Rydberg blockade on a king's graph with vacancies (24 atoms), at detuning Δ = 0.5

24 atoms sit on a square grid of spacing 1 (dots are empty):
  1  2  3  4  5  .
  6  7  .  8  9 10
 11 12 13 14 15 16
 17 18 19  . 20  .
 21 22 23  . 24  .
A radius of 1.6 blockades 59 pairs. No such pair may be doubly excited. In units of half the Rabi frequency, H = −Σ σˣᵢ − Δk on the allowed configurations, where k counts excited atoms and Δ = 0.5. Bound the lowest energy E₀.

Bounds, including those on Hψ/ψ, ⟨k⟩ and the cliques' levels, are rounded outwards (lower ones down, upper ones up). Widths come from the printed bounds.

Keeping the blockade only inside the cliques {1,2,6,7}, {3}, {4,5,8,9}, {10,15,16}, {11,12,17}, {13,14}, {18,19,22,23}, {20,24}, {21} enlarges the space, which can only lower the energy. Each clique is then a superatom whose drive grows as √size, with lowest level −(0.5 + √(0.25 + 4×4))/2 > −2.266, −(0.5 + √(0.25 + 4×3))/2 = −2, −(0.5 + √(0.25 + 4×2))/2 > −1.687 and −(0.5 + √(0.25 + 4×1))/2 > −1.281, so E₀ ≥ −3×2.266 − 2×2 − 2×1.687 − 2×1.281 = −16.734.

Off-diagonal elements are ≤ 0, so E₀ ≥ min Hψ/ψ for any ψ > 0 (Barta). The N(k) configurations with k excitations leave at most F(k) atoms free to be excited. Take ψ = 0.7ᵏ. Then Hψ/ψ (last column) is lowest for an excited set that leaves the most free:
k | N | such a set | its free atoms | F | −k/0.7 − 0.5k − 0.7F ≥
0 | 1 | {} | {1…24} | 24 | −16.8
1 | 24 | {24} | {1…19,21,22,23} | 22 | −17.33
2 | 217 | {1,24} | {3,4,5,8…19,21,22,23} | 18 | −16.46
3 | 945 | {21,23,24} | {1…16} | 16 | −16.99
4 | 2133 | {1,3,5,24} | {11…19,21,22,23} | 12 | −16.12
5 | 2548 | {1,3,5,16,24} | {11,12,13,14,17,18,19,21,22,23} | 10 | −16.65
6 | 1607 | {1,3,5,14,16,24} | {11,12,17,18,21,22,23} | 7 | −16.48
7 | 513 | {1,3,11,13,21,23,24} | {5,9,10,15,16} | 5 | −17
8 | 76 | {1,3,5,11,13,21,23,24} | {15,16} | 2 | −16.83
9 | 4 | {1,3,5,11,13,15,21,23,24} | {} | 0 | −17.36
So this ψ gives E₀ ≥ −17.36. From above, ψ = 0.65ᵏ weights the rows by N×0.4225ᵏ ≈ 1, 10.1, 38.7, 71.3, 68.0, 34.3, 9.14, 1.23, 0.0772, 0.00172. The unrounded weights give ⟨k⟩ ≥ 3.4588, so E₀ ≤ −(0.5 + 2/0.65)⟨k⟩ ≤ −12.37.

Now let ψ be any function of k. Barta gives E₀ ≥ −16.58 if every ratio r(k) = ψ(k+1)/ψ(k) has F(k)r(k) ≤ 16.58 − 0.5k − k/r(k−1). Rounding each down:
  r(0) = 16.58/24 → 0.6908
  r(1) = (16.58 − 0.5 − 1/0.6908)/22 → 0.6651
  r(2) = (16.58 − 1 − 2/0.6651)/18 → 0.6984
  r(3) = (16.58 − 1.5 − 3/0.6984)/16 → 0.674
  r(4) = (16.58 − 2 − 4/0.674)/12 → 0.7204
  r(5) = (16.58 − 2.5 − 5/0.7204)/10 → 0.7139
  r(6) = (16.58 − 3 − 6/0.7139)/7 → 0.7393
  r(7) = (16.58 − 3.5 − 7/0.7393)/5 → 0.7223
  r(8) = (16.58 − 4 − 8/0.7223)/2 → 0.7521
and finally 16.58 − 4.5 − 9/0.7521 ≈ 0.11 ≥ 0. This is a tridiagonal eigenproblem with squared off-diagonals (k+1)F(k) = 24, 44, 54, 64, 60, 60, 49, 40, 18. Rayleigh's upper bound replaces F(k) by its mean (k+1)N(k+1)/N(k), giving 24, 2²×217/24 ≈ 36.2, 3²×945/217 ≈ 39.2, 4²×2133/945 ≈ 36.1, 5²×2548/2133 ≈ 29.9, 6²×1607/2548 ≈ 22.7, 7²×513/1607 ≈ 15.6, 8²×76/513 ≈ 9.48, 9²×4/76 ≈ 4.26.

Barta's and Rayleigh's bounds, each optimized separately, with parameters counted after symmetry and widths relative to the 8.7257 that driving provably gains below −4.5:
  ψ(k), from the two tridiagonal eigenvalues (9 parameters): [−16.5791, −12.4370], 47%
  a factor per excited atom (24 parameters, 0.3 s): [−15.3521, −13.1593], 25%
  × a function of k (32 parameters, 0.5 s): [−14.6248, −13.1719], 17%
  × a factor per free atom (52 parameters, 3 s): [−13.5371, −13.2197], 3.6%
  eigenvector (all 8068 configurations): [−13.2258, −13.2257]

Elsewhere ψ(k) gives [−5.27, −4.70] at Δ = −4, [−14.26, −10.84] at Δ = 0, [−25.56, −20.44] at Δ = 2 and [−180.91, −180.21] at Δ = 20. For large Δ the ends approach −9Δ − 18/Δ and −9Δ − 4.26/Δ.